Raising a lower bound with T1 and T2 operators, a few at a time: 3 electrons in 4 orbitals of Si₃⁻ as a straight chain with spacing 2.10 Å

Si₃⁻, as a straight chain with spacing 2.10 Å. It lies along z. We keep 3 electrons in 4 localized ROHF/def2-SVP orbitals of the doublet, and freeze the other 40. Filled in the mean field: 1 = πx(Si1–Si2–Si3). Half filled: 2 = px(Si1) − px(Si3). Empty: 3 = πy*(Si2–Si3), 4 = πx*(Si1–Si2–Si3).

Let a_p and b_p remove an up and a down electron from orbital p, and E_pq = a_p†a_q + b_p†b_q. Then H = Σ h_pq E_pq + ½ Σ (pq|rs) (E_pq E_rs − δ_qr E_ps) is defined by these rounded integrals, with h_pq = h_qp and (pq|rs) = (qp|rs) = (rs|pq). Any others are set to zero. That can drop small repulsion integrals, apart from their mean field, which we add to h. With that and the rounding, this H is only a model of the active space. Energies are in millihartree.
h11 = −561, h22 = −451, h33 = −399, h44 = −341, h14 = 50
(11|11) = 260, (11|22) = 230, (11|33) = 225, (11|44) = 260, (22|22) = 236, (22|33) = 220, (22|44) = 233, (33|33) = 326, (33|44) = 232, (44|44) = 272
(12|12) = 71, (13|13) = 6, (14|14) = 51, (23|23) = 8, (24|24) = 54, (34|34) = 8
(11|14) = −33, (22|14) = 10, (33|12) = −58, (33|14) = −4, (33|24) = −54, (44|14) = −32
(12|24) = 55, (13|23) = −5, (13|34) = 2, (23|34) = −7

E₀ is the lowest energy of this finite-basis H for 3 electrons with total spin 1/2. ⟨H⟩ is linear in the moments γ_pq = ⟨E_pq⟩ and Γ(pq|rs) = ⟨E_pq E_rs⟩ − δ_qr γ_ps, the spin-free one- and two-electron reduced density matrices (RDMs). As H is real, we can take the state to be real, with γ_pq = γ_qp and Γ(pq|rs) = Γ(rs|pq) = Γ(qp|sr). Minimizing ⟨H⟩ over all values of the moments that meet a chosen set of necessary conditions is a semidefinite program, and gives a lower bound (the variational 2-RDM method, or bootstrap).

Our operators are the excitations E_pq, the triplet excitations M_pq = √6 b_p†a_q, the singlet pairs S_pq = b_q a_p + b_p a_q, the triplet pairs T_pq = √6 a_q a_p, the hole pairs S† and T†, and c_p = √2 a_p and c†. The square roots only clear fractions. Averaging a state over all directions of its spin leaves γ and Γ unchanged, so we always do so, for trial states too. Then γ and Γ determine the averages of our operators' products, through ⟨a_p†a_q⟩ = γ_pq/2, ⟨a_p†b_r†b_s a_q⟩ = [2Γ(pq|rs) + Γ(ps|rq)]/6 and ⟨a_p†a_r†a_s a_q⟩ = [Γ(pq|rs) − Γ(ps|rq)]/6, and the same with a and b exchanged.

The N-representability conditions that we impose are:
- Sum rules, two for the number of electrons and one for the total spin: Σ γ_pp = 3, Σ_r Γ(pq|rr) = 2γ_pq and Σ Γ(pq|qp) = 0.
- The square O†O has ⟨O†O⟩ ≥ 0 for every real combination O of the operators in a chosen basis, so that their moment matrix ⟨A†B⟩ is positive semidefinite. It has a block for each type of operator, and the constant 1 counts as type E. Complete blocks give the P (S, T), Q (S†, T†) and G (E, M) conditions.

For a cubic operator O, the three-body terms cancel in the anticommutator {O†, O} = O†O + OO†, which we take as its square. So ⟨{O†, O}⟩ ≥ 0 is one more condition on the same moments (Erdahl). Cubic operators in the basis get blocks of their own, with entries ⟨{A†, B}⟩. The blocks Ec and Ma hold the products E_pq c_r (spin 1/2) and M_pq a_r (spin 3/2), and if complete they give the T2 condition. Sc and Ta hold S_pq c_r (spin 1/2) and T_pq a_r (spin 3/2), and give T1. Not all are independent, as S_pq c_r + S_qr c_p + S_rp c_q = 0.

This H is small enough to diagonalize, so we do that first. To make a trial state, we take the main kets of the exact lowest state, and optimize and round their amplitudes. This trial state, which we don't normalize, gives an upper bound. In its kets, pq creates the singlet pair a_p†b_q† + a_q†b_p†, pp creates a_p†b_p†, and a lone p creates a_p†.
ψ = 200|11 2⟩ − 27|44 2⟩ + 20|24 1⟩ − 18|12 4⟩ − 3|33 1⟩ − 3|33 2⟩
Its energy is U ≈ −946.639, and its correlation energy, counted from its first ket, is 23. The orbitals hold 1.91, 1.00, 0.00 and 0.08 electrons, each rounded separately. By the gap we mean U minus the lower bound, and by a gain or loss a rise or fall of the lower bound. We also use E₀ to judge our progress and decide when to stop.

We start with every linear and quadratic operator in the basis. The bound is then −947.598.

At each step we look for single operators or small groups that would rule out the current minimizer, and shortlist them, mainly by cheap estimates that use ψ. We try each candidate by solving again, and keep the one that raises the bound most per operator. Those that we show or work through are picked afterwards: the winner, and a sample that favours large gains and violations. Choices are made before rounding, and ties or very near ties are broken arbitrarily. Gains, losses and computed bounds follow from the rounded gaps, so a very small gain or loss shows as zero. Moments, matrix entries, weights and other diagnostics are each rounded from unrounded values, so they can disagree in the last digits, or show as zero when small. Numbers are computed in floating point unless they are called proved. Proved bounds are rounded outwards, and the windows between them come from the printed numbers, as do percentages. By the minimizer we mean the optimal moments, taken near their analytic centre if they aren't unique.

The dual solution is a certificate: it writes ⟨H⟩ as the bound plus nonnegative terms, such as weighted squares. A term's slack is its value in ψ, so the slacks add up to the gap and show where the bound, or ψ, falls short. In a tight certificate, an operator's square can therefore have a large weight only if the operator nearly annihilates ψ. A certificate's split into squares isn't unique, so squares that we quote in different places can come from different splits. If a square averages to −v at the minimizer, forcing it up to zero should raise the bound by about kv²/2, where k is its stiffness. A new operator often gains more than that, since it allows other squares too. One extra solve gives the stiffness of every square: 1/k = gᵀ(∇²Φ)⁻¹g, where g is the gradient of that average with respect to the independent moments, and Φ = −μ Σ log det is the interior-point solver's barrier, summed over the blocks and scalar inequalities, at the central path's point with μ = gap/200.

Step 1. The gap is 0.959. We try 22 candidates, and show 8.
Slack in each block or other part of the certificate, leaving out any that rounds to zero: E 0.25, M 0.47, S 0.10, S† 0.14.
Terms with most slack, taking at most one from each block: the square of M14 + 0.25 M33 − 0.17 M22 − 0.14 M41 + … with weight 42 has 0.47; the square of E12 + 0.91 E24 + 0.28 E42 − 0.51 + … with weight 47 has 0.24; the square of S12† + 0.28 S24† + 0.22 S22† + 0.19 S14† + … with weight 36 has 0.10.
add | lowest eigenvector of the enlarged matrix | eigenvalue −v | eigenvector's square in ψ | k | kv²/2 | gain
E21c1, E21c4, E24c4 | E21c4 − 0.2 E21c1 + 0.2 E24c4 | −0.013 | 0.0020 | 2400 | 0.20 | 0.271
M12a4, M41a2, M42a4 | M42a4 − 0.07 M12a4 + 0.07 M41a2 | −0.0069 | 0.00053 | 490 | 0.012 | 0.052
S11c2, S12c4, S44c2 | S12c4 + 0.1 S11c2 − 0.1 S44c2 | −0.014 | 0.0024 | 2400 | 0.24 | 0.363
S11c2, S24c1, S44c2 | S24c1 − 0.1 S11c2 + 0.1 S44c2 | −0.011 | 0.0023 | 1500 | 0.091 | 0.107
S11c4, S33c4 | S11c4 + 0.02 S33c4 | −0.0026 | 0.00025 | 320 | 0.001 | 0.000
S12c3, S24c3 | S12c3 + 0.3 S24c3 | −0.0012 | 0.0049 | 7200 | 0.005 | 0.017
S22c1, S22c4 | 0.9 S22c4 + 0.3 S22c1 | −0.0014 | 0.0016 | 410 | <0.001 | 0.000
S22c3 | S22c3 | −0.0024 | 0 | 390 | 0.001 | 0.001
We keep S11c2, S12c4 and S44c2. The new certificate has S44c2 in the square of S12c4 + 0.12 S11c2 − 0.12 S44c2, with weight 39, and its cross terms with S44c2 supply 18 of the coefficient 110 of Γ(12|24) in ⟨H⟩.

Step 2. The gap is 0.596. We try 22 candidates, and show 10.
Slack by part: E 0.10, M 0.25, S 0.17, S† 0.03, Sc 0.05.
(a) The minimizer has Γ(11|44) = 0.043 (0.051 in ψ) and Γ(24|42) = 0.007 (0.011 in ψ; coefficient 54 in ⟨H⟩, counting every term with this moment). For A = S24c1, B = S11c2 and C = S44c2,
⟨{A†, A}⟩ = 4 − 2γ11 − 2γ22 − 2γ44 + Γ(11|22) + Γ(11|44) + 2Γ(22|44) + 2Γ(24|42) = 0.1445
⟨{A†, B}⟩ = 2γ14 − 2Γ(11|14) − 2Γ(12|24) − 2Γ(14|22) = 0.602, ⟨{B†, B}⟩ = 8 − 8γ11 − 4γ22 + 4Γ(11|11) + 4Γ(11|22) = 3.82
⟨{A†, C}⟩ = 2γ14 + 2Γ(12|24) − 2Γ(14|44) = −0.603, ⟨{B†, C}⟩ = 4Γ(14|14) = −1.10, ⟨{C†, C}⟩ = 8 − 4γ22 − 8γ44 + 4Γ(22|44) + 4Γ(44|44) = 3.82
So O = A − 0.12B + 0.12C has ⟨{O†, O}⟩ = −0.0030, against 0.0015 in ψ.
Adding S24c1 would give the enlarged matrix the lowest eigenvalue −0.0051, whose eigenvector's square has stiffness 4100, which suggests a gain of 0.053. It gains 0.088.
(b) The minimizer has Γ(11|44) = 0.043 (0.051 in ψ) and Γ(12|12) = −0.0013 (0.0000 in ψ; coefficient 71 in ⟨H⟩). For A = S22c4, B = S11c4, C = S12c4 and D = S24c1,
⟨{A†, A}⟩ = 8 − 8γ22 − 4γ44 + 4Γ(22|22) + 4Γ(22|44) = 0.0037
⟨{A†, B}⟩ = 4Γ(12|12) = −0.0053, ⟨{B†, B}⟩ = 8 − 8γ11 − 4γ44 + 4Γ(11|11) + 4Γ(11|44) = 0.0038
⟨{A†, C}⟩ = −4γ12 + 4Γ(12|22) + 2Γ(12|44) = −0.0077, ⟨{B†, C}⟩ = −4γ12 + 4Γ(11|12) + 2Γ(12|44) = 0.0004, ⟨{C†, C}⟩ = 4 − 2γ11 − 2γ22 − 2γ44 + 2Γ(11|22) + Γ(11|44) + 2Γ(12|21) + Γ(22|44) = 0.136
⟨{A†, D}⟩ = 2γ12 − 2Γ(12|22) + 2Γ(14|42) = 0.0050, ⟨{B†, D}⟩ = 2γ12 − 2Γ(11|12) − 2Γ(12|44) − 2Γ(14|42) = −0.0013, ⟨{C†, D}⟩ = −2 + γ11 + γ22 + γ44 − Γ(11|22) − Γ(12|21) + Γ(14|41) − Γ(22|44) − Γ(24|42) = −0.138, ⟨{D†, D}⟩ = 4 − 2γ11 − 2γ22 − 2γ44 + Γ(11|22) + Γ(11|44) + 2Γ(22|44) + 2Γ(24|42) = 0.144
So O = A + 0.9B + 0.4C + 0.4D has ⟨{O†, O}⟩ = −0.0049, against 0.0026 in ψ.
Adding S11c4, S22c4 and S24c1 would give eigenvalue −0.010 and stiffness 1800, so we expect 0.090. They gain 0.267, and separately they gain 0.001, 0.032 and 0.088.
Gains from other candidates: E21c1, E24c1 and E24c4 → 0.043; M11a2 and M42a4 → 0.005; M21a4 → 0.021; S11c4 → 0.001; S14c2 → 0.088; S22c4 → 0.032; S22c4 and S24c1 → 0.143; T12a4 → 0.000.
We keep S11c4, S22c4 and S24c1.

Step 3. The gap is 0.329. We try 19 candidates, and show 6.
Slack by part: E 0.034, M 0.203, S 0.041, S† 0.021, T 0.003, Sc 0.027.
Terms with most slack: the square of M14 − 0.19 M22 − 0.12 M41 − 0.11 M44 + … with weight 30 has 0.20.
For A = E12c2,
⟨{A†, A}⟩ = γ11 − Γ(11|22) + Γ(22|22) = −0.0008
So O = A has ⟨{O†, O}⟩ = −0.00080, against 0.00021 in ψ.
Adding E12c2 would give eigenvalue −0.00079 and stiffness 21000, so we expect 0.007. It gains 0.008.
Other candidates:
add | eigenvector | −v | in ψ | k | kv²/2 | gain
M12a4, M41a2, M42a4 | M42a4 − 0.08 M12a4 + 0.08 M41a2 | −0.010 | <0.0001 | 4200 | 0.21 | 0.191
S11c3, S44c3 | S11c3 + 0.1 S44c3 | −0.0044 | 0.00007 | 1800 | 0.017 | 0.017
S22c1, S33c4, S44c1 | 0.5 S12c4 − 0.5 S24c1 − 0.5 S11c4 − 0.3 S22c1 + … | −0.0053 | 0.0016 | 4700 | 0.066 | 0.095
S33c2 | 0.7 S12c4 − 0.6 S22c4 − 0.4 S24c1 + 0.012 S33c2 + … | −0.00057 | 0.0022 | 11000 | 0.002 | 0.010
S44c1 | 0.7 S12c4 − 0.6 S24c1 − 0.3 S44c1 − 0.2 S22c4 + … | −0.0012 | 0.0016 | 9000 | 0.006 | 0.013
We keep M12a4, M41a2 and M42a4. The new certificate has M12a4 in the square of M42a4 − 0.08 M12a4 + 0.08 M41a2, with weight 32, and its cross terms with M12a4 supply 10 of the coefficient 20 of Γ(14|22) in ⟨H⟩.

Step 4. The gap is 0.138. We try 22 candidates, and show 9.
Slack by part: E 0.012, S 0.046, S† 0.029, T 0.011, Sc 0.040.
Terms with most slack: the square of S24c1 − 0.64 S12c4 − 0.31 S11c4 − 0.26 S22c4 + … with weight 35 has 0.036; the square of S33 − 0.24 S44 − 0.18 S24 − 0.11 S12 + … with weight 18 has 0.031.
The minimizer has Γ(22|44) = 0.0812 (0.0845 in ψ) and Γ(12|12) = −0.0010 (0.0000 in ψ; coefficient 71 in ⟨H⟩). For A = S11c4, B = S22c4 and C = S33c4,
⟨{A†, A}⟩ = 8 − 8γ11 − 4γ44 + 4Γ(11|11) + 4Γ(11|44) = 0.0077
⟨{A†, B}⟩ = 4Γ(12|12) = −0.0039, ⟨{B†, B}⟩ = 8 − 8γ22 − 4γ44 + 4Γ(22|22) + 4Γ(22|44) = 0.0021
⟨{A†, C}⟩ = 4Γ(13|13) = −0.222, ⟨{B†, C}⟩ = 4Γ(23|23) = 0.000, ⟨{C†, C}⟩ = 8 − 8γ33 − 4γ44 + 4Γ(33|33) + 4Γ(33|44) = 7.66
So O = A + 0.9B + 0.03C has ⟨{O†, O}⟩ = −0.0040, against 0.0032 in ψ.
Adding S33c4 would give eigenvalue −0.0040 and stiffness 6800, so we expect 0.054. It gains 0.046.
Other candidates:
add | eigenvector | −v | in ψ | k | kv²/2 | gain
E14c3, E34c2, E41c3 | E41c3 + 0.1 E14c3 + 0.04 E34c2 | −0.0016 | 0.00061 | 15000 | 0.019 | 0.018
E14c3, E41c3 | E41c3 + 0.1 E14c3 | −0.0014 | 0.00060 | 15000 | 0.015 | 0.016
M11a2 | 0.7 M42a4 − 0.7 M11a2 − 0.1 M12a4 + 0.1 M41a2 | −0.00057 | 0.00031 | 13000 | 0.002 | 0.010
S11c3, S22c3, S44c3 | 0.9 S11c3 + 0.4 S22c3 + 0.1 S44c3 | −0.0068 | 0.00001 | 3500 | 0.081 | 0.059
S11c3, S44c3 | S11c3 + 0.1 S44c3 | −0.0051 | 0.00001 | 2200 | 0.029 | 0.026
S14c3 | S14c3 | −0.00016 | 0.00019 | 19000 | <0.001 | 0.001
S33c1 | 0.9 S24c1 − 0.4 S12c4 + 0.2 S44c2 + 0.06 S33c1 + … | −0.0010 | 0.0012 | 46000 | 0.023 | 0.033
S44c1 | 0.7 S24c1 − 0.6 S12c4 + 0.3 S44c1 − 0.2 S11c2 + … | −0.0011 | 0.0015 | 6000 | 0.004 | 0.012
We keep S33c4, which takes three electrons from πy*(Si2–Si3) and πx*(Si1–Si2–Si3). The new certificate has S33c4 in the square of S11c4 + 0.95 S24c1 − 0.73 S12c4 + 0.04 S33c4 + …, with weight 6.8, and its cross terms with S33c4 supply −2.6 of the coefficient −10 of Γ(13|23) in ⟨H⟩.

Step 5. The gap is 0.092. We try 22 candidates, and show 8.
Terms with most slack: the square of S24c1 − 0.64 S12c4 − 0.21 S11c2 + 0.21 S44c2 + … with weight 30 has 0.050; the square of S33 − 0.35 S44 − 0.16 S24 − 0.09 S12 + … with weight 20 has 0.017.
The minimizer has γ44 = 0.0834 (0.0845 in ψ) and Γ(23|34) = −0.0010 (0.0000 in ψ; coefficient −14 in ⟨H⟩). For A = M42a4, B = M33a4, C = M12a4 and D = M41a2,
⟨{A†, A}⟩ = 3γ44 − Γ(22|44) − 2Γ(24|42) − 3Γ(44|44) = 0.04461
⟨{A†, B}⟩ = −2Γ(23|34) − Γ(24|33) = 0.00103, ⟨{B†, B}⟩ = 3γ33 − 3Γ(33|33) − Γ(33|44) − 2Γ(34|43) = 0.0010
⟨{A†, C}⟩ = 3γ14 − Γ(12|24) − 2Γ(14|22) − 3Γ(14|44) = 0.2835, ⟨{B†, C}⟩ = −Γ(12|33) − 2Γ(13|32) = 0.0003, ⟨{C†, C}⟩ = 3γ11 − 2Γ(11|22) − 2Γ(11|44) − Γ(12|21) − Γ(14|41) + Γ(22|44) − Γ(24|42) = 2.845
⟨{A†, D}⟩ = Γ(12|24) − Γ(14|22) + 3Γ(14|44) = −0.2827, ⟨{B†, D}⟩ = 0, ⟨{C†, D}⟩ = 3Γ(14|14) = −0.747, ⟨{D†, D}⟩ = 3γ44 + Γ(11|22) − 2Γ(11|44) − Γ(12|21) − Γ(14|41) − 2Γ(22|44) − Γ(24|42) = 2.848
So O = A − 0.6B − 0.08C + 0.08D has ⟨{O†, O}⟩ = −0.00083, against 0.000008 in ψ.
Adding M33a4 would give eigenvalue −0.00061 and stiffness 13000, so we expect 0.002. It gains 0.003.
Other candidates:
add | eigenvector | −v | in ψ | k | kv²/2 | gain
E33c4, E34c3 | 0.9 E34c3 + 0.4 E33c4 | −0.00072 | 0.000004 | 9100 | 0.002 | 0.002
M11a2 | 0.9 M11a2 − 0.5 M42a4 + 0.1 M12a4 − 0.1 M41a2 | −0.0013 | 0.00047 | 4100 | 0.003 | 0.012
S11c3, S22c3, S44c3 | S11c3 + 0.3 S22c3 + 0.1 S44c3 | −0.0030 | 0.00002 | 1600 | 0.007 | 0.018
S11c3, S44c3 | S11c3 + 0.1 S44c3 | −0.0026 | 0.00002 | 1000 | 0.003 | 0.004
S22c1 | 0.8 S24c1 + 0.4 S22c1 − 0.3 S12c4 − 0.1 S11c2 + … | −0.0010 | 0.00083 | 3600 | 0.002 | 0.006
S33c2 | 0.7 S24c1 − 0.6 S12c4 + 0.2 S11c4 − 0.011 S33c2 + … | −0.00046 | 0.0014 | 310000 | 0.033 | 0.018
S44c1 | 0.7 S24c1 − 0.5 S12c4 + 0.3 S44c1 − 0.2 S11c2 + … | −0.00064 | 0.00085 | 4000 | 0.001 | 0.003
We keep S33c2, which takes three electrons from px(Si1) − px(Si3) and πy*(Si2–Si3).

Step 6. The gap is 0.074. We try 22 candidates, and show 6.
The minimizer has γ44 = 0.0834 (0.0845 in ψ) and Γ(23|34) = −0.0008 (0.0000 in ψ; coefficient −14 in ⟨H⟩). For A = M42a4, B = M33a4, C = M12a4 and D = M41a2,
⟨{A†, A}⟩ = 3γ44 − Γ(22|44) − 2Γ(24|42) − 3Γ(44|44) = 0.04451
⟨{A†, B}⟩ = −2Γ(23|34) − Γ(24|33) = 0.00079, ⟨{B†, B}⟩ = 3γ33 − 3Γ(33|33) − Γ(33|44) − 2Γ(34|43) = 0.0008
⟨{A†, C}⟩ = 3γ14 − Γ(12|24) − 2Γ(14|22) − 3Γ(14|44) = 0.2832, ⟨{B†, C}⟩ = −Γ(12|33) − 2Γ(13|32) = 0.0004, ⟨{C†, C}⟩ = 3γ11 − 2Γ(11|22) − 2Γ(11|44) − Γ(12|21) − Γ(14|41) + Γ(22|44) − Γ(24|42) = 2.846
⟨{A†, D}⟩ = Γ(12|24) − Γ(14|22) + 3Γ(14|44) = −0.2825, ⟨{B†, D}⟩ = 0, ⟨{C†, D}⟩ = 3Γ(14|14) = −0.747, ⟨{D†, D}⟩ = 3γ44 + Γ(11|22) − 2Γ(11|44) − Γ(12|21) − Γ(14|41) − 2Γ(22|44) − Γ(24|42) = 2.848
So O = A − 0.6B − 0.08C + 0.08D has ⟨{O†, O}⟩ = −0.00062, against 0.000008 in ψ.
Adding M33a4 would give eigenvalue −0.00045 and stiffness 14000, so we expect 0.001. It gains 0.002.
Other candidates:
add | eigenvector | −v | in ψ | k | kv²/2 | gain
E32c3, E33c2, E34c3 | 0.9 E32c3 + 0.4 E33c2 + 0.3 E34c3 | −0.0010 | 0.00009 | 3100 | 0.002 | 0.001
E33c4, E34c3 | 0.9 E34c3 + 0.4 E33c4 | −0.00053 | 0.000003 | 10000 | 0.001 | 0.001
M11a2 | 0.8 M11a2 − 0.6 M42a4 + 0.1 M12a4 − 0.1 M41a2 | −0.00090 | 0.00043 | 5000 | 0.002 | 0.008
M21a4 | M42a4 − 0.2 M21a4 − 0.08 M12a4 + 0.08 M41a2 | −0.00013 | 0.000045 | 85000 | 0.001 | 0.001
S33c1 | 0.9 S24c1 − 0.4 S12c4 + 0.2 S44c2 + 0.04 S33c1 + … | −0.00044 | 0.00070 | 110000 | 0.011 | 0.015
We keep S33c1, which takes three electrons from πx(Si1–Si2–Si3) and πy*(Si2–Si3).

With 12 operators added, the bound is −946.698 and the gap is 0.059. We stop here, because little is left to gain in this way.

To judge what completing one block would gain, we can add up kv²/2 over the negative eigenvectors that it would have at the last minimizer:
block | lowest eigenvalue | Σ kv²/2 | gain
Ec | −0.0015 | 0.022 | 0.040
Ma | −0.0011 | 0.005 | 0.007
Sc | −0.0023 | 0.006 | 0.024
Ta | 0.0015 | 0 | 0.000
Completing every cubic block would leave a gap of 0.012.

To see which of the first 5 choices still matter, we take each out of the final basis in turn:
operators | gain when added | loss if removed now
S11c2, S12c4, S44c2 | 0.363 | 0.846
S11c4, S22c4, S24c1 | 0.267 | 0.402
M12a4, M41a2, M42a4 | 0.191 | 0.228
S33c4 | 0.046 | 0.029
S33c2 | 0.018 | 0.017

The sum-of-squares certificate for the conditions that we chose, rounded to rational numbers and verified in exact arithmetic, proves E₀ ≥ −946.699. These are some of its main squares:
weight | operator | slack
85 | S44 + 0.16 S22 + 0.13 S11 + 0.03 S33 + … | 0.0005
65 | E14 − 0.31 E44 − 0.3 E11 + 0.61 + … | 0.002
22 | S33 − 0.28 S24 − 0.11 S12 + 0.04 S22 + … | 0.007
38 | S24c1 − 0.6 S12c4 + 0.2 S44c2 − 0.2 S11c2 + … | 0.030
33 | M42a4 − 0.08 M12a4 + 0.08 M41a2 | 0.0002
11 | S11c4 + 0.65 S22c4 − 0.06 S12c4 + … | 0.015
Since S33 takes an electron from the nearly empty πy*(Si2–Si3), it nearly annihilates ψ, and its square averages to only 0.0017 there.
To see why M42a4 and M41a2 go together, note that M42a4|12 4⟩ = M41a2|11 2⟩. These kets have amplitudes −18 and 200 in ψ, so they cancel in M42a4 + 0.09 M41a2. Its square averages to 0.017 in ψ, against 0.045 for M42a4 alone.
Since S11c4 takes an electron from the nearly empty πx*(Si1–Si2–Si3), and its adjoint puts an electron into the nearly full πx(Si1–Si2–Si3), both nearly annihilate ψ, and its square averages to only 0.0017 there.

With the trial state, we have proved −946.699 ≤ E₀ ≤ −946.638, a window of 0.061, or 0.27% of ψ's correlation energy. Our earlier diagonalization gave E₀ ≈ −946.645, so the lower bound is off by 0.054 and the upper by 0.007.